Building a superpotential for a power plus a logarithm, one function at a time

In the continuum in three dimensions, H = −∇² + V(r) (ħ = 1, mass ½), with V(r) = r² + 0.2 ln r. Bound the lowest level E with ℓ = 0 and with ℓ = 1 by factorizing H. Errors are relative to the kinetic energy.

Bounds are rounded outwards (lower ones down, upper ones up). Errors come from the printed numbers, unless stated otherwise; those marked "under" are worst cases, rounded up.

For ℓ = 0 and any φ(r), let A = d/dr − 1/r + φ. On reduced radial functions H = A†A + L, where L = V + φ′ + 2φ/r − φ², so E ≥ inf L (Barta), as A†A ≥ 0. If the solution of Au = 0 has a finite norm and energy, it gives the upper bound ⟨L⟩. Maximizing inf L is a convex problem. Of 33 candidate terms, each step adds the one that does best and can be rounded and proved in interval arithmetic, with near ties going to the shorter formula. A few of the others, picked by rank, are compared with it, using unrounded and uncertified optima. The tables give each step's bounds, L at a few radii, and the time to round and prove the lower bound. Errors are measured from the middle of the node count's interval.

1. Alone, √r leaves an error of 33%. Using √(0.2 + r) instead would make it 1.2 times as large, and using a constant instead would make it 2.1 times as large. With φ = √r, L = 2.5/√r − r + r² + 0.2 ln r ≥ 2.49, tightest at r ≈ 1.0. Here u = r exp(−2r^(3/2)/3).
2. Adding r removes 99.7% of the error. That gain would be 92% as large with r/√(25 + r²), under 1% with a constant and under 1% with 1/r. With φ = 0.084√r + 0.9612r, L = 0.21/√r + 2.8836 − 0.007056r − 0.1614816r^(3/2) + 0.07609456r² + 0.2 ln r ≥ 3.0001, tightest at r ≈ 1.5. Here u = r exp(−0.056r^(3/2) − 0.4806r²).
3. Adding r e^(−2r) removes 53% of the error. That gain would be 78% as large with r/(25 + r²), 2.7% with 1/(2 + r) and under 1% with 1/r. With φ = 0.07√r + 0.9718r + 0.026r e^(−2r), L = 0.175/√r + 2.9154 − 0.0049r − 0.136052r^(3/2) + 0.05560476r² + 0.2 ln r + 0.078e^(−2r) − 0.052r e^(−2r) − 0.00364r^(3/2) e^(−2r) − 0.0505336r²e^(−2r) − 0.000676r²e^(−4r) ≥ 3.00097, tightest at r ≈ 0.71 and 1.8.
4. Adding r/(4 + r²) removes 83% of the error. That gain would be 94% as large with r e^(−0.5r). With φ = 0.05√r + 0.9807r + 0.04923r e^(−2r) + 0.0385r/(4 + r²), φ′ = 0.025/√r + 0.9807 + 0.04923(1 − 2r)e^(−2r) − 0.0385(2 + r)(r − 2)/(4 + r²)² and L ≥ 3.00161, tightest at r ≈ 0.30, 0.89 and 1.7.
5. Adding r e^(−0.5r) removes 52% of the error. That gain would be 93% as large with r/√(0.04 + r²). With φ = 0.0496√r + 0.9821r + 0.0598r e^(−2r) + 0.113r/(4 + r²) − 0.028533r e^(−0.5r), φ′ = 0.0248/√r + 0.9821 + 0.0598(1 − 2r)e^(−2r) − 0.113(2 + r)(r − 2)/(4 + r²)² + 0.0142665(r − 2)e^(−0.5r) and L ≥ 3.00168, tightest at r ≈ 0.94 and 2.2.

A validated node count gives 3.00174386 < E < 3.00174388, with a kinetic energy near 1.55.
step | lower | error | upper | error | L(0.2) | L(0.62) | L(1.1) | L(1.6) | L(3) | time
1 | 2.49 | 33% | 3.16 | 10% | 5.11 | 2.84 | 2.51 | 3.03 | 7.66 | 7 ms
2 | 3.0001 | 0.11% | 3.0017455 | 0.00011% | 3.0185 | 3.0007 | 3.0009 | 3.0003 | 3.0492 | 30 ms
3 | 3.00097 | 0.050% | 3.00174427 | 0.000026% | 3.0176 | 3.00105 | 3.00130 | 3.00112 | 3.0136 | 60 ms
4 | 3.00161 | 0.0086% | 3.001743897 | under 3×10⁻⁶% | 3.00239 | 3.00170 | 3.00164 | 3.00163 | 3.00925 | 0.1 s
5 | 3.00168 | 0.0041% | 3.001743882 | under 2×10⁻⁶% | 3.00284 | 3.001701 | 3.001682 | 3.001689 | 3.002300 | 0.2 s

Refitting without one term multiplies the final unrounded error by ∞ (√r), 640 (r), 7.1 (r e^(−2r)), 2.6 (r/(4 + r²)) and 2.0 (r e^(−0.5r)). At step 4 the dual optimum (uncertified), the lowest-energy distribution that these terms can't rule out, puts probabilities 0.082, 0.602 and 0.316 at r ≈ 0.284, 0.880 and 1.76. Its ⟨r⟩ ≈ 1.11 and ⟨V⟩ ≈ 1.45 compare with the true 1.11 and 1.45.

For ℓ = 1, L = V + φ′ + 4φ/r − φ².

1. Alone, √r leaves an error of 20%. Using √(0.5 + r) instead would make it 1.3 times as large, and using a constant instead would make it 2.0 times as large. With φ = 1.2√r, L = 5.4/√r − 1.44r + r² + 0.2 ln r ≥ 4.57, tightest at r ≈ 1.4. Here u = r² exp(−0.8r^(3/2)).
2. Adding r removes 99.9% of the error. That gain would be 92% as large with r e^(−r). With φ = 0.055√r + 0.9775r, L = 0.2475/√r + 4.8875 − 0.003025r − 0.107525r^(3/2) + 0.04449375r² + 0.2 ln r ≥ 5.06855, tightest at r ≈ 1.7. Here u = r² exp(−11r^(3/2)/300 − 0.48875r²).
3. Adding r e^(−r²) removes 80% of the error. That gain would be 86% as large with r/√(0.25 + r²). With φ = 0.0507√r + 0.98079r + 0.00283r e^(−r²), L = 0.22815/√r + 4.90395 − 0.00257049r − 0.099452106r^(3/2) + 0.0380509759r² + 0.2 ln r + 0.01415e^(−r²) − 0.000286962r^(3/2) e^(−r²) − 0.0112112714r²e^(−r²) − 0.0000080089r²e^(−2r²) ≥ 5.06909, tightest at r ≈ 0.75, 1.1 and 2.1.

A validated node count gives 5.06922339 < E < 5.06922341, with a kinetic energy near 2.55.
step | lower | error | upper | error | L(0.4) | L(0.99) | L(1.5) | L(2) | L(3) | time
1 | 4.57 | 20% | 5.18 | 4.3% | 7.94 | 4.98 | 4.58 | 5.08 | 8.02 | 8 ms
2 | 5.06855 | 0.026% | 5.06922385 | 0.000018% | 5.07428 | 5.06893 | 5.06871 | 5.06894 | 5.0828 | 20 ms
3 | 5.06909 | 0.0052% | 5.069223439 | under 2×10⁻⁶% | 5.07180 | 5.06910 | 5.06916 | 5.06910 | 5.07336 | 70 ms

At step 3 the dual optimum (uncertified), the lowest-energy distribution that these terms can't rule out, puts probabilities 0.0492, 0.5537 and 0.3971 at r ≈ 0.7402, 1.120 and 2.087. Its ⟨r⟩ ≈ 1.49 and ⟨V⟩ ≈ 2.52 compare with the true 1.49 and 2.52.

These factorizations alone put the excitation energy between 2.06734 and 2.06755.